Positive kernels for the spin-½ chain with XX couplings 1/r³

Each site n ∈ ℤ has a spin Sₙ of length ½ (ħ = 1), and

H = Σₙ Σᵣ J(r) (SˣₙSˣₙ₊ᵣ + SʸₙSʸₙ₊ᵣ),

with J(r) = 1/r³ for every r ≥ 1. Bound the ground-state energy per site, e, with no cut-off on the range.

Bounds are rounded outwards (lower ones down, upper ones up), and each term of a lower bound, such as the self-energy, is rounded down. Gaps and percentages come from the printed numbers.

For a block of ℓ adjacent spins with total spin T, let Q(ℓ) = (Tˣ)² + (Tʸ)² ≥ 0. Summed over positions, it holds each pair at distance r < ℓ with weight 2(ℓ − r), and each [(Sˣₙ)² + (Sʸₙ)²] with weight ℓ. Since J = 1, 1/8, 1/27, 1/64, 1/125, 1/216, … is convex, the numbers a(ℓ) = [J(ℓ − 1) − 2J(ℓ) + J(ℓ + 1)]/2 are positive: a(4) ≈ 0.00689, a(5) ≈ 0.00213, a(6) ≈ 0.000828, a(7) ≈ 0.000376, …. Per site, the sum of a(ℓ)Q(ℓ) over ℓ ≥ 4 is ½G(0) [(Sˣₙ)² + (Sʸₙ)²] + Σᵣ G(r) [SˣₙSˣₙ₊ᵣ + SʸₙSʸₙ₊ᵣ], where G equals J for r ≥ 3 and continues inwards along a straight line, G(2) = 101/1728, G(1) = 23/288 and G(0) = 175/1728. G is called a positive kernel because this operator is nonnegative. Odd blocks have half-integer spin and Q ≥ 1/2, so it is even at least (1/2)[a(5) + a(7) + …] ≥ 0.0013.

Taking that operator out of H leaves J − G = 265/288 at r = 1 and 115/1728 at r = 2, and the self-energy −(175/3456) [(Sˣₙ)² + (Sʸₙ)²] = −175/6912. Apart from that constant, this is the sum of the translates of

K = (265/576) (Sˣ₁Sˣ₂ + Sʸ₁Sʸ₂ + Sˣ₂Sˣ₃ + Sʸ₂Sʸ₃) + (115/1728) (Sˣ₁Sˣ₃ + Sʸ₁Sʸ₃),

and so at least K's lowest level per site. The sectors of K begin at −0.30911 for total Sᶻ = ±½ (3 states) and 0 for ±3/2 (1). So e ≥ −0.3092 − 0.0254 + 0.0013 = −0.3333.

A matrix-product state of bond dimension 24, with blocks of over 49 spins bounded piecewise by Cauchy–Schwarz, gives e ≤ −0.2986. It has ⟨Q(4)⟩ = 0.53, ⟨Q(5)⟩ = 0.71, ⟨Q(6)⟩ = 0.66, ⟨Q(7)⟩ = 0.81 and ⟨Q(12)⟩ = 1.01. Its Σ a(ℓ)[⟨Q(ℓ)⟩ − min Q(ℓ)] over 4 ≤ ℓ ≤ 49 is 0.0051, which is 15% of the gap from −0.2986 down to −0.3333.

Using only blocks with ℓ ≥ 6 gives G(0), …, G(4) ≈ 0.0249, 0.0215, 0.0181, 0.0147, 0.01137, so J − G ≈ 0.9785, 0.1069, 0.0223, 0.0043. Sharing each remaining term unevenly among its copies on five spins gives

K = 0.15 (Sˣ₁Sˣ₂ + Sʸ₁Sʸ₂) + 0.33925 (Sˣ₂Sˣ₃ + Sʸ₂Sʸ₃) + 0.33925 (Sˣ₃Sˣ₄ + Sʸ₃Sʸ₄) + 0.15 (Sˣ₄Sˣ₅ + Sʸ₄Sʸ₅) + 0.05 (Sˣ₁Sˣ₃ + Sʸ₁Sʸ₃) + 0.0069 (Sˣ₂Sˣ₄ + Sʸ₂Sʸ₄) + 0.05 (Sˣ₃Sˣ₅ + Sʸ₃Sʸ₅) + 0.01115 (Sˣ₁Sˣ₄ + Sʸ₁Sʸ₄) + 0.01115 (Sˣ₂Sˣ₅ + Sʸ₂Sʸ₅) + 0.0043 (Sˣ₁Sˣ₅ + Sʸ₁Sʸ₅).

The sectors of K begin at −0.30804 for total Sᶻ = ±½, −0.243 for ±3/2 and 0 for ±5/2. So e ≥ −0.3081 − 0.0063 (self-energy) + 0.0002 (odd blocks) − 0.0001 (rounding of the couplings) = −0.3143.

Below, couplings that fit in a cluster are bounded by minimizing over density matrices with equal left and right marginals. The longer ones are each set to their least value, −0.5 J(r), or absorbed in a kernel that equals J at those distances. It is the straight line, or an optimized one that may hold any squares of weighted sums of 25 adjacent spins and reweight the odd blocks. A gap is the distance to −0.2986 as a fraction of |e| ≈ 0.2986.

spins | ΣJ beyond the cluster | bond by bond | gap | straight line | gap | optimized | gap | its time
3 | 0.077 | −0.363 | 22% | −0.3331 | 12% | −0.333 | 12% | 0.08 s
4 | 0.040 | −0.357 | 20% | −0.333 | 12% | −0.333 | 12% | 0.1 s
5 | 0.024 | −0.324 | 8.5% | −0.314 | 5.2% | −0.313 | 4.8% | 0.1 s
6 | 0.016 | −0.323 | 8.2% | −0.313 | 4.8% | −0.313 | 4.8% | 0.1 s
7 | 0.012 | −0.312 | 4.5% | −0.3066 | 2.7% | −0.3066 | 2.7% | 0.3 s
8 | 0.0088 | −0.312 | 4.5% | −0.3066 | 2.7% | −0.3065 | 2.6% | 2 s

Altogether −0.3065 ≤ e ≤ −0.2986. The lower bound comes from the table's optimized entry for eight spins, by a separate certificate that is not printed. On eight spins the optimized kernel leaves a gap of 0.0079, 1.7 times smaller than the 0.0134 from bounding far bonds one by one. The kernels there, and the uncertified means of SˣₙSˣₙ₊ᵣ + SʸₙSʸₙ₊ᵣ, are:

r | J | straight-line G | optimized G | mean with the optimized G | in the trial state
0 | – | 0.0066 | 0.0064 | – | –
1 | 1.0 | 0.0060 | 0.0059 | −0.326 | −0.317
2 | 0.13 | 0.0054 | 0.0053 | 0.196 | 0.185
3 | 0.037 | 0.0049 | 0.0047 | −0.181 | −0.155
4 | 0.016 | 0.0043 | 0.0042 | 0.163 | 0.128
5 | 0.0080 | 0.0037 | 0.0037 | −0.181 | −0.115
6 | 0.0046 | 0.0031 | 0.0032 | 0.196 | 0.102
7 | 0.0029 | 0.0025 | 0.0026 | −0.326 | −0.095